Sums of squares for the XY Kondo necklace

Each cell n ∈ ℤ has two spins ½, with Pauli matrices (Xₙ, Yₙ, Zₙ) and (X′ₙ, Y′ₙ, Z′ₙ), and

H = Σₙ [XₙXₙ₊₁ + YₙYₙ₊₁ − 2 (XₙX′ₙ + YₙY′ₙ + ZₙZ′ₙ)].

Bound the ground-state energy per cell, e, by writing H as a constant plus squares.

Bounds are rounded outwards (lower ones down, upper ones up), but values after ≈ are rounded to the nearest. Gaps come from the printed numbers.

Term by term, e ≥ −8. Anticommuting terms do better: (X₁X₂ + Y₂Y₃ − 2Z₂Z′₂)² = 6, which leaves −2X₁X′₁ and −2Y₁Y′₁, so e ≥ −√6 − 2 − 2 ≥ −6.450.

A square A†A has a nonnegative mean, and a Pauli string's lies in [−1, 1]. Write ≃ for equality once summed over translates.
A = 3 + 2Y₁Y₂ + 2X₂X₃ has A†A = 17 + 12Y₁Y₂ + 12X₂X₃ ≃ 17 + 12X₁X₂ + 12Y₁Y₂.
B = 1 − X₁X′₁ − Y₁Y′₁ − Z₁Z′₁ has B†B = 4 − 4X₁X′₁ − 4Y₁Y′₁ − 4Z₁Z′₁.
The summand of H is then ≃ (1/12) A†A + (1/2) B†B − 41/12, so e ≥ −41/12 ≈ −3.4167.

A better choice:
C = 6 + 2Y′₁Y₂ − 2X₂X′₂ − Z₂Z′₂ + 3Y₁Y₂ + 3X₂X₃ has C†C = 63 + 12Y₁Y′₁ + 24Y′₁Y₂ − 24X₂X′₂ − 4Y₂Y′₂ − 12Z₂Z′₂ − 12X′₂X₃ + 36Y₁Y₂ + 36X₂X₃ ≃ 63 − 24X₁X′₁ + 8Y₁Y′₁ − 12Z₁Z′₁ − 12X′₁X₂ + 24Y′₁Y₂ + 36X₁X₂ + 36Y₁Y₂.
D = 11 + 4X′₁X₂ − 4Y₂Y′₂ − Z₂Z′₂ + 5X₁X₂ + 5Y₂Y₃ has D†D = 204 + 40X₁X′₁ + 88X′₁X₂ − 8X₂X′₂ − 88Y₂Y′₂ − 22Z₂Z′₂ − 40Y′₂Y₃ + 110X₁X₂ + 110Y₂Y₃ ≃ 204 + 32X₁X′₁ − 88Y₁Y′₁ − 22Z₁Z′₁ + 88X′₁X₂ − 40Y′₁Y₂ + 110X₁X₂ + 110Y₁Y₂.
E = 1 − X₁X′₁ − Y₁Y′₁ − Z₁Z′₁ has E†E = 4 − 4X₁X′₁ − 4Y₁Y′₁ − 4Z₁Z′₁.
F = 11 − 11X₁X′₁ − 11Y₁Y′₁ − 11Z₁Z′₁ − X′₁X₂ − Y′₁Y₂ + X₁X₂ + Y₁Y₂ has F†F = 488 − 486X₁X′₁ − 486Y₁Y′₁ − 484Z₁Z′₁ − 44X′₁X₂ − 44Y′₁Y₂ − 2Z′₁Z₂ + 44X₁X₂ + 44Y₁Y₂ − 2Z₁Z₂.
The summand of H is then ≃ 0.0125 C†C + 0.00353 D†D + 0.003 E†E + 0.00364 F†F − 3.29594 − 0.03192 X₁X′₁ − 0.00832 Y₁Y′₁ + 0.00142 Z₁Z′₁ − 0.00048 X′₁X₂ + 0.00136 Y′₁Y₂ + 0.00728 Z′₁Z₂ + 0.00154 X₁X₂ + 0.00154 Y₁Y₂ + 0.00728 Z₁Z₂, so e ≥ −3.35708, after subtracting the sizes of the leftover strings.

Matrix-product states of bond dimension χ give e ≤ −3.098 (χ = 2), −3.143 (χ = 4), −3.146 (χ = 8) and −3.147 (χ = 16 to 32). From its unrounded means, the best has ⟨C†C⟩ = 6.8, ⟨D†D⟩ = 21.4, ⟨E†E⟩ = 0.048 and ⟨F†F⟩ = 4.0. With their weights these contribute 0.085 + 0.076 + 0.0001 + 0.015 = 0.1761 to its excess of about 0.210 over −3.35708, and the leftover strings the rest. The best product state found has −3.000, which puts the correlation energy at about 0.147. Gaps to −3.147 below are fractions of that.

A semidefinite program finds the best squares built from all strings, of limited length, in a window of sites (ordered 1, 1′, 2, …), with leftover terms of H bounded by their size:

most factors | most sites spanned | window | strings | e ≥ | gap | time
1 | 1 | 4 | 13 | −8 | 33× | 0.02 s
1 | 1 | 12 | 37 | −8 | 33× | 0.02 s
2 | 2 | 4 | 40 | −3.524 | 256% | 0.02 s
2 | 2 | 10 | 112 | −3.285 | 94% | 0.08 s
2 | 3 | 6 | 100 | −3.247 | 68% | 0.07 s
3 | 3 | 4 | 112 | −3.524 | 256% | 0.05 s
3 | 3 | 6 | 208 | −3.239 | 63% | 0.3 s
2 | 3 | 10 | 184 | −3.200 | 36% | 0.6 s
3 | 3 | 8 | 304 | −3.203 | 38% | 2 s
3 | 4 | 6 | 397 | −3.239 | 63% | 0.9 s
4 | 4 | 6 | 640 | −3.239 | 63% | 3 s

So −3.200 ≤ e ≤ −3.147. The lower bound comes from the row (2, 3, 10), by a separate certificate that is not printed.

uncertified mean | best row's optimum | trial state
XₙXₙ₊₁ | −0.613 | −0.660
YₙYₙ₊₁ | −0.613 | −0.512
XₙX′ₙ | 0.477 | 0.595
YₙY′ₙ | 0.477 | 0.413
ZₙZ′ₙ | 0.032 | −0.020
X′ₙXₙ₊₁ | −0.547 | −0.622
Y′ₙYₙ₊₁ | −0.547 | −0.447
Z′ₙZₙ₊₁ | −0.180 | −0.135
ZₙZₙ₊₁ | −0.289 | −0.236